An off-centre donor in a parabolic dot and a magnetic field

The confinement has ω_x = 0.1, ω_y = 0.1 and ω_z = 0.1, and B = 1 lies along z. In effective atomic units and without spin, H = ½(p + A)² + 0.005x² + 0.005y² + 0.005(z − 3)² − 1/r, with A = (−½y, ½x, 0). Enclose E, the lowest level with L_z = m = −2, in the 3D continuum.

Bounds, including intermediate ones, are rounded outwards (lower ones down, upper ones up). Gaps and percentages come from the printed numbers.

In this sector H = H₀ − 1/r with H₀ = ½p² + 0.13ρ² + 0.005z² − 0.03z − 0.955, where ρ² = x² + y². Its transverse frequency is 0.5099. Its spectrum in the sector starts at E₀ = 3·0.5099 + 0.5·0.1 − 1 ≈ 0.5797.

Dropping the harmonic terms leaves the Coulomb level n = 3, so E ≥ −1/18 − 1. By the diamagnetic inequality, 0.45(p + A)² − 1/r ≥ −0.5/0.9. The rest of H is at least 0.0932, so E ≥ −0.4624. The tangent 0.13ρ² ≥ 0.9553 − 1.755/ρ² turns |m| = 2 into 0.7 and n into 1.7, so dropping the well in z, E ≥ −0.2178. Giving 0.12p² to the attraction puts its level n = 3 at −(1/18)/0.24. Then H₀ − 0.12p² starts at 1.5797·√0.76 − 1 ≥ 0.3771. Together, E ≥ 0.1456. From above, the trial function r² e^(−λr) with nℓ = 3d has ⟨H⟩ = 0.5λ² − (1/3)λ − 0.955 + 1.57/λ², and λ = 1.4 gives E ≤ 0.3594.

To prove E ≥ ε, show that H − ε has no negative eigenvalue. For a share t of the kinetic energy, write H − ε = [t(p² + λ²)/2 − 1/r] + W. The bracket is diagonal in the Sturmians, which are Coulomb functions with the common exponent λ and ⟨1/r⟩ = 1. Its entries are tλn − 1, with n = radial nodes + ℓ + 1, so only the first few are negative. If W ≥ 0, then W ≥ WP(PWP)⁻¹PW for any projector P (Aronszajn), and with P on a few Sturmians that leaves a finite matrix. For one function φ, with w = ⟨s, Wφ⟩ on each Sturmian s, the determinant changes sign, so that one negative eigenvalue is lifted, if ⟨φ, Wφ⟩ + Σw²/(tλn − 1) < 0. Sturmians left out of a table have w = 0.

Take t = 0.203, λ = 1.5 and ε = 0.175. Then H₀ − 0.1015p² starts at 1.57971·√0.797 − 1 ≥ 0.41028. That is at least ε + tλ²/2 = 0.403375, so W ≥ 0. For the single Sturmian φ with nℓ = 3d,
  Wφ = [3.5865/r − 2.255 + 0.13ρ² + 0.005z² − 0.03z]φ.
The table has each operator's element between s and φ at λ = 1. By scaling, w is their sum with the weights −2.255/1.5 ≈ −1.50333, 0.13/1.5³ ≈ 0.0385185, 0.005/1.5³ ≈ 0.00148148 and −0.03/1.5² ≈ −0.0133333, plus 3.5865 for s = φ.
s (nℓ) | overlap | ρ² | z² | z | w | tλn − 1 | w²/(tλn − 1)
3d | 3 | 36 | 6 | 0 | 0.47206 | −0.0865 | −2.5762
4d | −√6/2 | −18√6 | −3√6 | 0 | 0.13200 | 0.218 | 0.079927
4f | 0 | 0 | 0 | 2√6 | −0.065320 | 0.218 | 0.019572
5d | 0 | 36√21/7 | 6√21/7 | 0 | 0.91361 | 0.5225 | 1.5975
5f | 0 | 0 | 0 | −√3 | 0.023094 | 0.5225 | 0.00102
5g | 0 | −30√7/7 | 30√7/7 | 0 | −0.41996 | 0.5225 | 0.33754
6d | 0 | −9√14/7 | −3√14/14 | 0 | −0.18649 | 0.827 | 0.042054
6g | 0 | 3√70/7 | −3√70/7 | 0 | 0.13280 | 0.827 | 0.021325
The last column and ⟨φ, Wφ⟩ = 0.47206 add up to −0.0052 < 0. That lifts the bracket's only negative entry, so E ≥ 0.175.

Now P takes all Sturmians with n ≤ N. The upper bound is Rayleigh–Ritz's in the same shells, with its own λ, and both are checked in interval arithmetic.
N | functions | λ | t | lower | upper | gap/binding | seconds, given λ
3 | 1 | 1.5 | 0.204 | 0.179 | 0.36 | 0.51 | 0.01
4 | 3 | 2 | 0.137 | 0.189 | 0.291 | 0.28 | 0.02
5 | 6 | 1.7 | 0.165 | 0.201 | 0.247 | 0.13 | 0.02
7 | 15 | 1.7 | 0.16 | 0.2153 | 0.2270 | 0.033 | 0.02
9 | 28 | 2 | 0.127 | 0.2201 | 0.2231 | 0.0084 | 0.03
12 | 55 | 2.5 | 0.091 | 0.22149 | 0.22180 | 8.7e-4 | 0.02
16 | 105 | 2.5 | 0.09103 | 0.2216113 | 0.2216245 | 3.7e-5 | 0.08
22 | 210 | 2.5 | 0.09103 | 0.22161602 | 0.22161615 | 3.6e-7 | 0.2
With E₀ ≈ 0.579705854, the binding energy obeys 0.35808970 ≤ E₀ − E ≤ 0.35808984, and relative gaps use its lower end. The earlier lower bounds fall short of the best upper one by 357% (free atom), 191% (diamagnetic inequality), 123% (tangent), 21% (shared kinetic energy) and 13% (one-function projection). For a host like CdTe (mass 0.1, permittivity 10) the energy unit is 27.2 meV, so this level lies about 9.74 meV below E₀ at 23.5 T.

Keeping only the lowest angular momenta, at N = 16 and the same λ, with t searched afresh:
max ℓ | its weight in ψ at N = 22 (uncertified) | lower | upper
2 | 0.8610 | 0.182 | 0.273
3 | 0.0306 | 0.198 | 0.270
4 | 0.0830 | 0.2158 | 0.234
5 | 0.0090 | 0.2162 | 0.232
6 | 0.0116 | 0.2203 | 0.2251

The best Ritz function's moments (uncertified), with the first trial's in brackets, are ⟨1/r⟩ ≈ 0.412 (0.467), ⟨ρ²⟩ ≈ 5.32 (6.12), ⟨z²⟩ ≈ 2.86 (1.02) and ⟨z⟩ ≈ 0.646 (0).

Other levels, bounded the same way:
sector | level | lower | upper | level − E ≥ | ≤
m = 0 | 1 | −0.27822 | −0.27818 | −0.49984 | −0.49979
m = −1 | 1 | 0.10829 | 0.10830 | −0.11333 | −0.11331
m = −3 | 1 | 0.28389 | 0.28390 | 0.06227 | 0.06229

Varying the offset, which leaves E₀ the same:
offset | binding at least | at most
0.3 | 0.39334 | 0.39335
1.8 | 0.38081 | 0.38082
3 | 0.35808 | 0.35809
3.9 | 0.33389 | 0.33390